Ground state of 18 particles with the Coulomb repulsion 1/r on a ring torus

18 identical classical particles lie on the torus (ρ − 1.5)² + z² = 1 (ρ is the distance from the z axis). Each of the 153 pairs adds v = 1/r, with r the straight-line distance. Enclose the lowest energy E₀ over all configurations.

Bounds are rounded outwards (lower ones down, upper ones up). Gaps come from the printed bounds.

The tangent in r² at r = 3.64 gives v ≥ 0.41208 − 0.010368r² (rounded outwards). All points lie in a ball of squared radius 6.25, so Σ_pairs r² ≤ 2025, and E₀ ≥ 42.0. A regular 18-gon at ρ = 2.5 has the distances 0.868, 1.71, 2.5, 3.214, 3.83, 4.33, 4.698, 4.924, 5. Unrounded, they give v = 1.152, 0.5848, 0.4000, 0.3111, 0.2611, 0.2309, 0.2128, 0.2031, 0.2000, so E₀ ≤ 62.21.

The best of 600 numerical descents (point group D9d), with its particles grouped by place on the meridian, and with distances and energies from the unrounded positions:
particles | ρ | z | azimuths φ (°) | nearest r | Σv within
9 | 2.249 | 0.663 | 0 40 80 120 160 200 240 280 320 | 1.538 | 13.30772
9 | 2.249 | −0.663 | 20 60 100 140 180 220 260 300 340 | 1.538 | 13.30772
Pairs between rows add 29.45128. The total, verified and rounded up, gives E₀ ≤ 56.0668.

Let K(x, x′) = Σ_m K_m(s, s′) cos m(φ − φ′), s being the place on the meridian. If each K_m is a positive semidefinite form in a few functions of s, then Σ_ij K, with i = j included, is a sum of squares. Subtracting it and sharing the one-body terms among the pairs gives E₀ ≥ 153 min [v − 2K(x, x′) + W(x) + W(x′)] with W = −K(x, x)/17. With functions adapted to the trial configuration above, a semidefinite program picks K at sampled positions, and the minimum is then bounded rigorously on small cells that cover all positions. Its dual, the relaxed optimum, is a pair distribution that no configuration need have. The table gives its (uncertified) particle count and mean z in zones cut midway between the rows above. Gaps are relative to 18a|v′(a)| = 11.7, with a = 1.54 the median nearest distance.
functions for m = 0, 1, … | relaxed optimum | lower bound | gap | seconds
4 2 1 1 | 8.61 at 0.3, 9.39 at −0.28 | 52.14 | 34% | 4.5
5 3 2 2 1 | 10.57 at 0.32, 7.43 at −0.46 | 54.30 | 15% | 6.0
8 5 4 3 2 2 1 1 | 9.02 at 0.67, 8.98 at −0.67 | 55.881 | 1.6% | 7.2
10 9 7 5 5 4 3 2 2 1 | 9.07 at 0.64, 8.93 at −0.65 | 56.0556 | 0.096% | 7.5
12 11 11 9 8 7 6 5 4 4 3 2 2 1 | 9 at 0.66, 9 at −0.66 | 56.0584 | 0.072% | 18

A harmonic costs nothing on a thin ring where its own sum vanishes. On the trial's first row of 9, the unrounded angles give Σ_ij cos m(φ − φ′) = 0, 0, 0, 0, 0, 0, 0, 0, 81, 0, 0, 0, 0 for m = 1 to 13. Most of the best kernel's gap of 0.0084 is lost in passing from sampled positions to whole cells.

In all, 56.0584 ≤ E₀ ≤ 56.0668, a gap of 0.072% against the tangent's 120%.